Sturmian bounds for He₄H₂⁹⁺ as a piece of the face-centred cubic lattice

Nuclei 1–6, of charges 2, 2, 1, 1, 2, 2, are fixed at (0,0,1), (0,1,0), (1,0,0), (2,0,1), (3,0,0) and (3,1,1), in units of 0.8/√2. An electron in ℝ³, at distances r₁, …, r₆ from them, has H = −½Δ − 2/r₁ − 2/r₂ − 1/r₃ − 1/r₄ − 2/r₅ − 2/r₆ in atomic units. We enclose its ground energy E.

Bounds are rounded outwards (lower ones down, upper ones up), and the ratios Mv/v up for E's lower bound and down for its upper one. Gaps and percentages of −E come from the printed bounds.

The point group C₂ makes the sites within {1,5}, {2,6} and {3,4} equivalent. The table gives the distances Rᵢⱼ, the potential of the other charges Zⱼ, and ⟨H⟩ (rounded up) in each nucleus's own 1s orbital. Distances, overlaps and matrices are shown rounded, but used unrounded.
site | to 1 | to 2 | to 3 | to 4 | to 5 | to 6 | Σ Zⱼ/Rᵢⱼ | 1s energy
1 | 0 | 0.8 | 0.8 | 1.13 | 1.79 | 1.79 | 6.87 | −8.43
2 | 0.8 | 0 | 0.8 | 1.39 | 1.79 | 1.79 | 6.71 | −8.29
3 | 0.8 | 0.8 | 0 | 0.8 | 1.13 | 1.39 | 9.46 | −7.08
Site 1 gives E ≤ −8.43, and merging all 10 units of charge gives E ≥ −50.

In the inner product of −½Δ + k²/2, k/rᵢ = Σₙ Pᵢₙ/n, where Pᵢₙ projects on the n² Sturmians of shell n about site i (hydrogen orbitals, all with exponent k). So H ≥ −k²/2 exactly when K = Σ ZᵢPᵢₙ/n is at most k (Birman–Schwinger). Past shell N, replacing 1/n by 1/(N+1) raises K and gives a lower bound on E, while replacing it by 0 gives an upper bound. As Σₙ Pᵢₙ = 1, either leaves a finite matrix.

For N = 1, K ≤ 5 + ½Σ ZᵢPᵢ₁, and that sum's nonzero eigenvalues are those of Mᵢⱼ = S(Rᵢⱼ)Zⱼ, with the overlap S(R) = (1+kR)e^(−kR). For a positive v, the top one lies between the least and greatest (Mv)ᵢ/vᵢ (Collatz–Wielandt). At k = 6.1, S(0.8) = 0.045, S(1.13) = 0.0080, S(1.39) = 0.0020 and the rest are under 0.0005. Here are M, with its columns summed over equivalent sites, and a v:
M | 1,5 | 2,6 | 3,4 | v | Mv/v
1 | 2.000 | 0.090 | 0.053 | 1 | 2.143
2 | 0.090 | 2.000 | 0.047 | 1 | 2.137
3 | 0.105 | 0.093 | 1.045 | 1 | 1.244
So K ≤ 5 + 2.143/2 ≤ 6.1, and E ≥ −18.605.
For the upper bound, K ≥ Σ ZᵢPᵢ₁. At k = 3, S(0.8) = 0.308, S(1.13) = 0.148, S(1.39) = 0.081 and S(1.79) = 0.030. Here are M, with its columns summed over equivalent sites, and a v:
M | 1,5 | 2,6 | 3,4 | v | Mv/v
1 | 2.059 | 0.676 | 0.456 | 6 | 3.115
2 | 0.676 | 2.059 | 0.389 | 6 | 3.060
3 | 0.912 | 0.778 | 1.308 | 5 | 3.336
So K reaches 3.060 ≥ 3, and E ≤ −4.5.

More shells, with k tuned, give these bounds in interval arithmetic. Only functions invariant under C₂ are needed, as the ground state is positive.
N | functions | tail 10/(N+1) | lower | upper | gap/(−E) | time
1 | 3 | 5 | −18.4 | −4.7 | 136% | 20 ms
2 | 15 | 10/3 | −12.3 | −6.9 | 54% | 10 ms
3 | 42 | 5/2 | −10.7 | −8.6 | 21% | 20 ms
4 | 90 | 2 | −10.27 | −9.49 | 7.8% | 20 ms
6 | 273 | 10/7 | −10.12 | −9.96 | 1.6% | 60 ms
8 | 612 | 10/9 | −10.086 | −10.030 | 0.56% | 0.3 s
12 | 1950 | 10/13 | −10.073 | −10.054 | 0.19% | 4.1 s
From N = 8 to 12 the gap falls like N^−2.7. The upper bound passes site 1's −8.43 by N = 3. An uncertified Ritz calculation in 330 Gaussians gives −10.065.

A cut only misprices the weight beyond it. Here, uncertified, are the N = 12 trial state's weights ⟨Pᵢₙ⟩ in percent, the Gaussians' ⟨1/rᵢ⟩ = −∂E/∂Zᵢ, and the same derivative of the N = 2 lower bound.
site | n=1 | 2 | 3 | 4 | 5 | n>5 | ⟨1/rᵢ⟩ | at N=2
1 | 17.0 | 24.2 | 23.2 | 15.6 | 11.0 | 9.0 | 1.23 | 2.10
2 | 14.3 | 22.6 | 24.2 | 16.8 | 12.0 | 10.1 | 1.17 | 2.06
3 | 22.6 | 36.8 | 24.1 | 11.2 | 2.5 | 2.8 | 1.46 | 1.63
So ⟨−½Δ⟩ ≈ −10.07 + 4×1.23 + 4×1.17 + 2×1.46 ≈ 2.5. Cutting only some sites from 8 shells to 2 drops the lower bound from −10.09 to −10.77 for {2,6} (6.8% of −E), −10.72 for {1,5} (6.3%) and −10.22 for {3,4} (1.3%).

Changing the charge of {3,4}, at N = 8:
charge | E
0.25 | [−8.071, −7.999]
0.5 | [−8.706, −8.640]
0.75 | [−9.377, −9.315]
1 | [−10.086, −10.030]
1.25 | [−10.840, −10.787]
1.5 | [−11.642, −11.589]
E is concave in it, with slope −2⟨1/r₃⟩. So the chords from 1 to 0.5 and 1.5 prove 1.3 ≤ ⟨1/r₃⟩ ≤ 1.62.